Consistent marginals for the spin-½ XX trimerized chain

Each cell n ∈ ℤ has spins aₙ, bₙ and cₙ of length ½ (ħ = 1), and

H = Σₙ [aˣₙbˣₙ + aʸₙbʸₙ + bˣₙcˣₙ + bʸₙcʸₙ + 2 (cˣₙaˣₙ₊₁ + cʸₙaʸₙ₊₁)].

Bound the ground-state energy per cell, e, by requiring a cluster's density matrix to look translation invariant.

Gaps and percentages come from the printed, rounded numbers.

On the consecutive sites a₁, b₁, c₁, a₂, b₂, c₂, a₃, b₃ (written a₁…b₃), sharing each term equally among its copies gives

K = (1/3) (aˣ₁bˣ₁ + aʸ₁bʸ₁ + aˣ₂bˣ₂ + aʸ₂bʸ₂ + aˣ₃bˣ₃ + aʸ₃bʸ₃) + (1/2) (bˣ₁cˣ₁ + bʸ₁cʸ₁ + bˣ₂cˣ₂ + bʸ₂cʸ₂) + cˣ₁aˣ₂ + cʸ₁aʸ₂ + cˣ₂aˣ₃ + cʸ₂aʸ₃,

whose translates add up to H. The lowest sectors of K begin at −1.39032 for total Sᶻ = 0 (70 states), −1.328 for ±1 (56) and −1.162 for ±2 (28). The lowest is a root of 18λ³ + 9λ² − 23λ − 1. So e ≥ −1.3904 (bounds are verified and rounded outwards). Averaged over translations, the true state has the same reduced density matrix (marginal) on a₁…b₂ and a₂…b₃, and minimizing ⟨K⟩ under that condition raises the bound to −1.3365. To see what matters, each row below requires one more operator to have the same mean on all its copies in the cluster. Each was picked for its gain and simplicity, from up to 13 tried at that step. Any last rows that gained almost nothing are left out.

operator | copies' means in the previous optimal density matrix | e ≥ | part of the full gain so far
aˣₙbˣₙ + aʸₙbʸₙ | −0.45, −0.16, −0.31 | −1.3422 | 89%
bˣₙcˣₙ + bʸₙcʸₙ | −0.315, −0.258 | −1.3377 | 98%

The multipliers of these conditions add terms that cancel between translates. Rounded, they give the certificate

K′ = 0.75 (aˣ₂bˣ₂ + aʸ₂bʸ₂) + 0.25 (aˣ₃bˣ₃ + aʸ₃bʸ₃) + 0.25 (bˣ₁cˣ₁ + bʸ₁cʸ₁) + 0.75 (bˣ₂cˣ₂ + bʸ₂cʸ₂) + cˣ₁aˣ₂ + cʸ₁aʸ₂ + cˣ₂aˣ₃ + cʸ₂aʸ₃.

The cluster also holds a₁, which this operator leaves free but the sectors count. The lowest sectors of K′ begin at −1.3397 for total Sᶻ = 0, −1.3397 for ±1 and −1.249 for ±2. So e ≥ −1.3397. The last row's −1.3377 uses the multipliers before rounding, and the full −1.3365 uses all the conditions, in separate certificates.

Matrix-product states of bond dimension χ give e ≤ −1.299 (χ = 2), −1.314 (χ = 4) and −1.317 (χ = 8 to 32). The best product state found has −1.000, so the correlation energy is about 0.317. The table's three lower bounds impose no condition, equal means for the terms of H, and equal marginals. The gap from the third to −1.317 is given relative to the correlation energy.

best cluster tried of each length | states | no condition | terms of H | marginals | gap | time
b₁…b₂ | 16 | −1.415 | −1.415 | −1.415 | 31% | 0.02 s
a₁…b₂ | 32 | −1.396 | −1.367 | −1.367 | 16% | 0.04 s
a₁…c₂ | 64 | −1.552 | −1.367 | −1.367 | 16% | 0.05 s
b₁…b₃ | 128 | −1.343 | −1.3377 | −1.3377 | 6.5% | 0.07 s
a₁…b₃ | 256 | −1.3904 | −1.3377 | −1.3365 | 6.2% | 0.2 s
b₁…a₄ | 512 | −1.363 | −1.333 | −1.333 | 5.0% | 0.6 s
a₁…a₄ | 1024 | −1.399 | −1.333 | −1.332 | 4.7% | 4 s

Hence −1.332 ≤ e ≤ −1.317. The lower bound comes from the marginals on a₁…a₄, by a separate certificate that is not printed. On a₁…a₄, operators outside H close 6% of the gap left at −1.333.

uncertified mean | optimum on 8 spins | on 10 | trial state
aˣₙbˣₙ + aʸₙbʸₙ | −0.277 | −0.273 | −0.261
bˣₙcˣₙ + bʸₙcʸₙ | −0.278 | −0.270 | −0.261
cˣₙaˣₙ₊₁ + cʸₙaʸₙ₊₁ | −0.391 | −0.394 | −0.398

The optimum has entropy 0.93 bits on a₁…b₃ but 1.71 on a₁…b₂, a drop that no translation-invariant state can have. On a₁…a₄ the drop is 0.75 bits.

With coefficient g on O = cˣₙaˣₙ₊₁ + cʸₙaʸₙ₊₁, equal marginals within b₁…a₄ and freshly optimized trial states with χ ≤ 16 give:

g | e ≥ | e ≤ | product state | gap | ⟨O⟩ at the optimum | in the trial state
0.5 | −0.823 | −0.811 | −0.625 | 6.5% | −0.271 | −0.252
1 | −0.971 | −0.954 | −0.750 | 8.3% | −0.322 | −0.318
2 | −1.333 | −1.317 | −1.000 | 5.0% | −0.394 | −0.398
3 | −1.750 | −1.737 | −1.250 | 2.7% | −0.435 | −0.438
4 | −2.1969 | −2.1881 | −1.5000 | 1.3% | −0.458 | −0.460